Two qubits with XX coupling, and two modes with anisotropic coupling

With Pauli matrices X, Y, Z and untruncated oscillators a and b, in units of a's quantum,
H = 0.25(Z₁ + Z₂) + X₁X₂ + a†a + 2b†b + [(0.6(X₁ − X₂) − 0.3i(Y₁ − Y₂))a† + h.c.] + [(0.6X₁ + 0.3iY₁ + 0.3X₂ + 0.15iY₂)b† + h.c.].
Bound the ground energy E from below, by sums of squares and by constraints on the ground state's moments.

Bounds are rounded outwards (lower ones down, upper ones up). Gaps and percentages come from the printed numbers, unless stated otherwise.

H is real and commutes with Z₁Z₂(−1)^(a†a + b†b). A Ritz state with up to 12 quanta gives E ≤ −2.55945747, which is S ≈ 1.44 below the uncoupled level at −1.118. Dropping the squares A†A with A = 0.6(X₁ − X₂) − 0.3i(Y₁ − Y₂) + a and 2A†A with A = 0.3X₁ + 0.15iY₁ + 0.15X₂ + 0.075iY₂ + b leaves −1.18125 + 0.07Z₁ − 0.065Z₂ + 1.54X₁X₂ + 0.135Y₁Y₂, so E ≥ −2.8617, a gap of 0.21 S.

Any other squares A†A may be dropped too, if what remains acts on the qubits alone. Letting A combine a, a†, b, b† and qubit operators of the same symmetry gives −2.6240, closing 79% of that gap. Further terms in A, the best pair first, with the runners-up in brackets:
Z₁Z₂a and Z₁Z₂a†: −2.5828, 92% closed (in their place, the pair with Y₁Y₂a would reach about −2.5841 and that with Z₁a −2.5946).
Z₁b and Z₁b†: −2.5664, 98% closed (in their place, the pair with Z₂b would reach about −2.5665 and that with iX₁Y₂b −2.5671).
iX₁Y₂b and iX₁Y₂b†: −2.5651, 98% closed (in their place, the pair with Y₁Y₂b would reach about −2.5654 and that with Z₁a −2.5655).
Z₁a and Z₁a†: −2.5642, 98% closed (in their place, the pair with Z₂a would reach about −2.5642 and that with iX₁Y₂a −2.5648).
X₁X₂a and X₁X₂a†: −2.5632, 99% closed (in their place, the pair with Y₁Y₂a would reach about −2.5632 and that with iY₁X₂a −2.5633).

Pruned and rounded, such a certificate is H = R + Σ Qᵢⱼvᵢ†vⱼ, with Q positive semidefinite and given by its lower triangle:
v = (X₁, iY₁, X₂, iY₂, X₁Z₂, Z₁X₂, a, a†, b, b†),
Q = [0.614; −0.203, 0.525; −0.218, −0.004, 0.459; 0.04, 0.03, −0.179, 0.367; −0.054, −0.005, −0.087, 0.291, 0.254; −0.14, 0.427, −0.078, 0.005, −0.03, 0.371; 0.595, −0.212, −0.577, 0.221, 0.08, −0.09, 0.952; 0.005, 0.088, −0.023, −0.079, −0.08, 0.09, 0, 0.048; 0.565, 0.221, 0.277, 0.128, 0.013, 0.068, 0.011, −0.012, 1.984; 0.035, −0.079, 0.023, −0.022, −0.013, −0.068, 0.012, −0.011, 0, 0.016].
Expanding reproduces H's terms with oscillators, for example:
X₁a: 0.595 + 0.005 = 0.6
iY₁a: 0.212 + 0.088 = 0.3
X₂a: −0.577 − 0.023 = −0.6
iY₂a: −0.221 − 0.079 = −0.3
X₁b: 0.565 + 0.035 = 0.6
iY₁b: −0.221 − 0.079 = −0.3
X₂b: 0.277 + 0.023 = 0.3
iY₂b: −0.128 − 0.022 = −0.15
a†a: 0.952 + 0.048 = 1
b†b: 1.984 + 0.016 = 2
What remains is R = −2.654, so E ≥ −2.654. This short version closes 69% of the first gap.

Allowing every A that is linear in the oscillators is the same as minimizing ⟨H⟩ over moments of degree 2 with all ⟨A†A⟩ ≥ 0, and gives −2.5622. An eigenstate also has ⟨[H, O]⟩ = 0, which that optimum violates. Of the most violated cases, these four gain most, with shares from unrounded bounds:
[H, X₂a] = 0.6 + 0.3Z₂ − 0.6X₁X₂ + 0.3iY₁X₂ − X₂a + 0.5iY₂a − 0.6(Z₂a² − Z₂a†a) − 0.3(Z₂ab − Z₂b†a) has the mean −0.019. Imposed alone, it closes 8.9% of what is left.
[H, X₁a] = −0.6 − 0.3Z₁ + 0.6X₁X₂ − 0.3iX₁Y₂ − X₁a + 0.5iY₁a + 0.6(Z₁a² − Z₁a†a − Z₁ab + Z₁b†a) has the mean 0.018. Imposed alone, it closes 7.4% of what is left.
[H, Z₁X₂a] = 0.6Z₁ + 0.3(X₁X₂ + Z₁Z₂) − 0.6iY₁X₂ − 2iY₁a − Z₁X₂a + 0.5iZ₁Y₂a − 0.6(X₁X₂a² − X₁X₂a†a + Z₁Z₂a² − Z₁Z₂a†a − X₁X₂ab + X₁X₂b†a) − 1.2i(Y₁X₂a² + Y₁X₂a†a + Y₁X₂ab + Y₁X₂b†a) − 0.3(Z₁Z₂ab − Z₁Z₂b†a) has the mean 0.012. Imposed alone, it closes under 1% of what is left.
[H, X₁b] = −0.6 + 0.3Z₁ − 0.3X₁X₂ − 0.15iX₁Y₂ − 2X₁b + 0.5iY₁b + 0.6(Z₁ab − Z₁a†b − Z₁b² + Z₁b†b) has the mean 0.0042. Imposed alone, it closes under 1% of what is left.
A ground state has ⟨O†[H, O]⟩ ≥ 0 as well, since O cannot lower its energy. The cases that limit the fourth moments are
O = a²: ⟨1.2(X₁a†²a − X₂a†²a) − 0.6i(Y₁a†²a − Y₂a†²a) + 2a†²a²⟩ ≤ 0.
O = ab: ⟨0.6(X₁a†b†a + X₁a†b†b − X₂a†b†b) + 0.3i(Y₁a†b†a − Y₁a†b†b + Y₂a†b†b) + 0.3X₂a†b†a + 0.15iY₂a†b†a + 3a†b†ab⟩ ≤ 0.
O = b²: ⟨1.2X₁b†²b + 0.6iY₁b†²b + 0.6X₂b†²b + 0.3iY₂b†²b + 4b†²b²⟩ ≤ 0.

In the table O runs over the products whose commutator fits the degree, and ⟨Oᵢ†[H, Oⱼ]⟩ is a positive matrix.
constraints | moments | lower bound | gap/S | time
degree 2: squares | 65 | −2.5622 | 0.0019 | 20 ms
and [H, O] | 65 | −2.5614 | 0.0013 | 30 ms
and O†[H, O] | 65 | −2.5614 | 0.0013 | 60 ms
degree 4: squares alone | 291 | −2.5622 | 0.0019 | 0.3 s
and O†[H, O] for O = a², ab, b² | 291 | −2.55956 | 7.1e-5 | 0.2 s
and [H, O] | 291 | −2.559531 | 5.1e-5 | 0.3 s
and O†[H, O] | 291 | −2.55945806 | 4.1e-7 | 0.9 s
Squares of degree 4 alone gain nothing, as their quartic terms cannot cancel. The solver's residuals are bounded with the ground state's ‖aᵏψ‖ ≤ 1.8ᵏ and ‖bᵏψ‖ ≤ 0.675ᵏ, which follow from taking those powers for O. Maximizing ⟨H⟩ under the last row's constraints gives E ≤ −2.5562 with no trial state.

With ⟨H⟩ held below the Ritz bound, the sixth row encloses these moments of the equal mixture of ground states:
moment | first row's optimum (uncertified) | proved
⟨Z₁⟩ | −0.084 | [−0.084, −0.082]
⟨Z₂⟩ | −0.076 | [−0.0770, −0.0761]
⟨X₁X₂⟩ | −0.972 | [−0.9735, −0.9732]
⟨X₁a⟩ | −1.166 | [−1.1648, −1.1640]
⟨iY₁a⟩ | −0.065 | [−0.062, −0.060]
⟨X₂a⟩ | 1.172 | [1.1689, 1.1697]
⟨iY₂a⟩ | 0.065 | [0.0610, 0.0618]
⟨X₁b⟩ | −0.150 | [−0.1493, −0.1491]
⟨iY₁b⟩ | 0.052 | [0.0512, 0.0515]